Weighted clusters for the mixed-spin (1/2, 1) XXZ model on the two-sublattice sodalite net, Δ = −0.25

Spins 1/2 (A sites) and 1 (B sites) sit on the infinite sodalite net (the edges of packed truncated octahedra). Its 3D cell has twelve sites (A1 to A6, B1 to B6), and B2(0,−1,0) is B2 shifted by (0,−1,0) cells. Each cell's 24 bonds are equivalent, with J = 1: A1–B1, A1–B2, A1–B3, A1–B6, A2–B1, A2–B2(0,−1,0), A2–B3, A2–B6(0,−1,0), A3–B1, A3–B3(−1,0,0), A3–B4, A3–B5(0,−1,0), A4–B2(−1,0,−1), A4–B4, A4–B5, A4–B6(−1,0,0), A5–B1(0,0,−1), A5–B3(−1,0,−1), A5–B4, A5–B5(0,−1,0), A6–B2(0,0,−1), A6–B4, A6–B5, A6–B6.
H = Σ J (SˣᵢSˣⱼ + SʸᵢSʸⱼ + Δ SᶻᵢSᶻⱼ) counts each bond once, with Δ = −0.25 and ħ = 1. Bound the ground-state energy per site, e.

Bounds are rounded outwards (lower ones down, upper ones up), and the levels in the term-by-term sum down. Gaps and percentages come from the printed numbers.

Let t be the mean of ⟨SˣSˣ + SʸSʸ⟩ over the bonds and z that of ⟨SᶻSᶻ⟩ over the bonds. Then e = 2t − 0.5 z. One bond splits by its total Sᶻ, with levels 0.0625 ± √(129/256), −0.125. Term by term, e ≥ −2 × 0.6474 = −1.2948.

Any state bounds e from above. These repeat a unit along the given cell vectors, perhaps with commuting or disjoint gates on top, so that interval arithmetic can evaluate them on the infinite lattice.
optimized unit | repeated by | e ≤
twelve unentangled spins | (1,0,0) (0,1,0) (0,0,1) | −1 + 10⁻⁶
twelve spins with 24 commuting gates exp(−iθSᶻSᶻ), one a bond, in local axes | (1,0,0) (0,1,0) (0,0,1) | −1.0281
one 12-site cluster | (1,0,0) (0,1,0) (0,0,1) | −1.0195
two 12-site clusters joined by six 3-site and three 2-site gates | (1,1,0) (1,0,1) (0,1,1) | −1.0283

For Anderson's cluster bound, spread one cell's total couplings, 24 for t and −6 for z, over the matching terms in a cluster, to make an operator W. Averaged over its symmetry copies, ⟨W⟩ = 12e in the ground state, so e ≥ λ/12 for its lowest eigenvalue λ. The weights can be tuned, and other terms added with weights that cancel over equivalent places, since neither changes that average. These are six of 38 clusters tried with tuned weights, each the best trade-off of bound and simplicity in its size range, except IV, picked as a weaker contrast:
I, A1 with two of its four neighbours: A1, B2, B6
II, A1 with its four neighbours: A1, B1, B2, B3, B6
III, A1 with its four neighbours and two further sites: A1, B1, B2, B3, B6, A2, A2(0,1,0)
IV, a square with four of its eight neighbours: A1, B1, A2, B3, A3, A3(1,0,0), A5(0,0,1), A5(1,0,1)
V, a bond with five of its six neighbours and two further sites: A1, B1, B3, A3, A5(0,0,1), B2, B6, A3(1,0,0), A5(1,0,1)
VI, A1 with its four neighbours and six further sites: A1, B1, B3, B2, B6, A2, A2(0,1,0), A3, A5(0,0,1), A3(1,0,0), A5(1,0,1)

The table has certified lower bounds on e, with the number of free weights in brackets. The gap is from a row's best bound to the best trial state's energy, relative to that energy's magnitude, 1.0283.
cluster | sites | bonds | equal weights | tuned weights | added one- and two-site terms | added three-site terms | gap | seconds
I | 3 | 2 | −1.1639 | none free | none free | not run | 13% | <0.1
II | 5 | 4 | −1.0873 | none free | none free | none free | 5.7% | 0.2
III | 7 | 8 | −1.0976 | −1.0788 (2) | none free | −1.0788 (4) | 4.9% | 0.8
IV | 8 | 8 | −1.1178 | −1.1060 (2) | −1.1052 (4) | −1.1052 (6) | 7.5% | 2
V | 9 | 8 | −1.1087 | −1.0729 (4) | −1.0723 (8) | −1.0723 (17) | 4.3% | 1
VI | 11 | 12 | −1.0920 | −1.0666 (8) | −1.0631 (20) | not run | 3.4% | 4
On VI, tuned weights close 40% of the gap from −1.0920 and added one- and two-site terms 5.5%. The 7 sites of III beat the 8 of IV by 0.0264.

Number the sites of V from 1 to 9. Each row's terms share its weight evenly.
for | terms | equal weight | mean in a ground state of that W | tuned weight
t | 1–2, 1–3 | 6 | −0.489 | 14.9
t | 1–6, 1–7 | 6 | −0.562 | 5.4
t | 2–4, 2–5, 3–8, 3–9 | 12 | −0.633 | 3.7
z | 1–2, 1–3 | −1.5 | −0.041 | −7.2
z | 1–6, 1–7 | −1.5 | −0.066 | 2.2
z | 2–4, 2–5, 3–8, 3–9 | −3 | −0.145 | −1
Equal weights let t be −0.633 on 2–4 but −0.489 on the equivalent 1–2. Tuning gives these two terms the weights 0.93 and 7.5, and both means become −0.551 in a mixture of the tuned W's lowest states. For total Sᶻ = 1/2, 3/2, 5/2, 7/2, 9/2, W's lowest levels are −12.8742, −12.6560, −12.1873, −11.3872, −10.0831, and no other sector goes below the least of them. With these rounded weights, interval Cholesky factorization proves W ≥ −12.8743, so e ≥ −1.0729.

The best lower bound is the table's entry for VI with added one- and two-site terms, whose certificate isn't printed. So −1.0631 ≤ e ≤ −1.0283, which is 0.0283 to 0.0631 below the unentangled state's −1. Quantum Monte Carlo on 768 sites at temperature 1/20 gives an uncertified −1.0353 ± 0.0003, 80% of the way from the lower bound to the upper.
uncertified mean | optimum of cluster VI | best trial state | difference × coefficient in e
t | −0.5443 | −0.5230 | 0.0426
z | −0.0512 | −0.0352 | −0.0080
The last column adds up to 0.0346, which differs from cluster VI's gap of 0.0348 owing to rounding.

Retuning cluster V, without added terms, at other values of Δ gives these bounds, beside its uncertified means:
Δ | e ≥ | t | z
−0.85 | −1.0123 | −0.54 | −0.04
−0.65 | −1.0305 | −0.55 | −0.05
−0.45 | −1.0508 | −0.55 | −0.05
−0.05 | −1.0967 | −0.55 | −0.06
0.15 | −1.1221 | −0.55 | −0.07
0.55 | −1.1772 | −0.55 | −0.07
Used as a trial state at another Δ, the original ground state has energy e + (2z)(Δ + 0.25), which can't be below that row's bound. Since e ≤ −1.0283, Δ = 0.55 gives z ≥ (−1.1772 + 1.0283)/1.6 ≥ −0.094 and Δ = −0.85 gives z ≤ (−1.0123 + 1.0283)/(−1.2) ≤ −0.013.